Is there a gap in a four-state chain with the moves 11 ↔ 30 and 23 ↔ 32?

Each site of an infinite chain has the states |0⟩, |1⟩, |2⟩, |3⟩, and H = Σhᵢ, where hᵢ acts on 2 consecutive sites as P₁ + P₂ + P₃, with orthogonal projectors on
P₁: |11⟩ − |30⟩
P₂: |23⟩ − 2|32⟩
P₃: |02⟩
Bound Δ, the infimum of the positive spectrum over all finite defects and domain walls between zero-energy states.

All bounds are rounded outwards (lower ones down, upper ones up). The percentage width comes from the printed bounds, as does the percentage after “at least”, which is rounded down.

The moves conserve the counts N(2) and N(1) + 2N(3). Up to period 3, the repeating patterns on which no term acts are 0, 2, 3, 01, 12, 13, 001, 012, 031, 122 and 133.

Upper bounds. H maps a finite defect in such patterns only to other shapes and positions of it, and any positive level among these is at least Δ (z is the Bloch phase per step, tried at ±1). A search of hundreds of defects for low levels gave these examples:
- …222 3 222… only hops, in steps of 1. On it 5H = 5 − 2z − 2z⁻¹. At z = 1 this is 1/5.
- …333 01 222…, …333 111 222… and …333 130 222… form a closed class, which stays in place. On it 2H = [[1,−1,0], [−1,2,−1], [0,−1,3]]. Here the lowest level is (2 − √3)/2 ≤ 0.1340.
- …2121 11 222…, …2121 30 222…, …1212 301 222… and …2121 3201 222… form a closed class, which stays in place. On it 10H = [[10,−5,−5,0], [−5,15,0,0], [−5,0,7,−4], [0,0,−4,8]]. Here the lowest level is at most 0.1132, a root of 20x⁴ − 80x³ + 103x² − 46x + 4.
- …222 1112 333… reaches more than 1000 shapes. Keeping 3, 10, 40, 200, 1000 of them, always adding the narrowest neighbour (widths up to 4, 6, 10, 21, 46), and minimizing ⟨H²⟩/⟨H⟩, which ignores zero modes, gives Δ ≤ 0.968, 0.358, 0.0914, 0.08594, 0.08594.

On 3 sites, h₁+h₂ splits the strings on which it acts into connected classes:
002 (and 5 more with this spectrum): 1
011 030 (and 5 more with this spectrum): [[1,−1], [−1,1]]/2, eigenvalues 0, 1
023 032: [[6,−2], [−2,4]]/5, characteristic polynomial 5x² − 10x + 4, eigenvalues (5 − √5)/5, (5 + √5)/5
111 130 301: [[2,−1,−1], [−1,1,0], [−1,0,1]]/2, eigenvalues 0, 1/2, 3/2
112 302: [[1,−1], [−1,3]]/2, characteristic polynomial 2x² − 4x + 1, eigenvalues (2 − √2)/2, (2 + √2)/2
211 230 320: [[5,−5,0], [−5,7,−4], [0,−4,8]]/10, characteristic polynomial x(10x² − 20x + 9), eigenvalues 0, (10 − √10)/10, (10 + √10)/10
223 232 322 (and 1 more with this spectrum): [[1,−2,0], [−2,5,−2], [0,−2,4]]/5, eigenvalues 0, 3/5, 7/5

Lower bounds. Let εₘ be the least nonzero level of m consecutive terms with open ends. Terms more than 1 apart commute, so their products are ≥ 0, and ‖h‖ ≤ 1. Squaring the block and adding its translates, as Knabe did, then gives Δ ≥ (mεₘ − 1)/(m − 1), which no length below makes positive. More flexibly, a semidefinite program makes Σᵢⱼhᵢhⱼ/(m − |i − j|) − γΣhᵢ/m + Y⊗1 − 1⊗Y ≥ 0 on the block, where Y acts on the excited states of m − 1 terms, within each class of strings that they connect. Over all translates Y cancels and only distant products are missing, so H² ≥ γH and Δ ≥ γ.
m | largest matrix | εₘ ≥ | in the class of | unknowns in Y | γ | seconds
2 | 3 | 0.2928 | 112 | 3 | fails (≈ −0.033) | 0.03
3 | 6 | 0.1339 | 1112 | 30 | 0.0656 | 0.2
4 | 10 | 0.1131 | 21112 | 211 | 0.0824 | 1
5 | 20 | 0.0993 | 211123 | 1291 | 0.08536 | 7

What mattered at m = 5. Each version of that inequality is limited by a worst block state (uncertified), whose products at distance 0, 1, … add up to about the best γ, in units of its energy. With Y = 0 it has 2, 17, 43, 34, 4% of its energy on successive terms, whereas Y forces equal shares.
version | % of its energy in the leading parts of h | products by distance | γ
Y = 0 | P₁: 60, P₃: 34, P₂: 6 | 1.000, −1.146, 0.028, 0.002, 0.0001 | none
no products beyond distance 1 | P₁: 47, P₃: 35, P₂: 18 | 1.0000, −0.9710 | 0.0290
full | P₁: 53, P₃: 32, P₂: 15 | 1.0000, −0.9430, 0.0238, 0.0039, 0.0008 | 0.08536

So 0.08536 ≤ Δ ≤ 0.08594, a width of 0.67% of the upper bound. The level ε₅ exceeds Δ by at least 15%.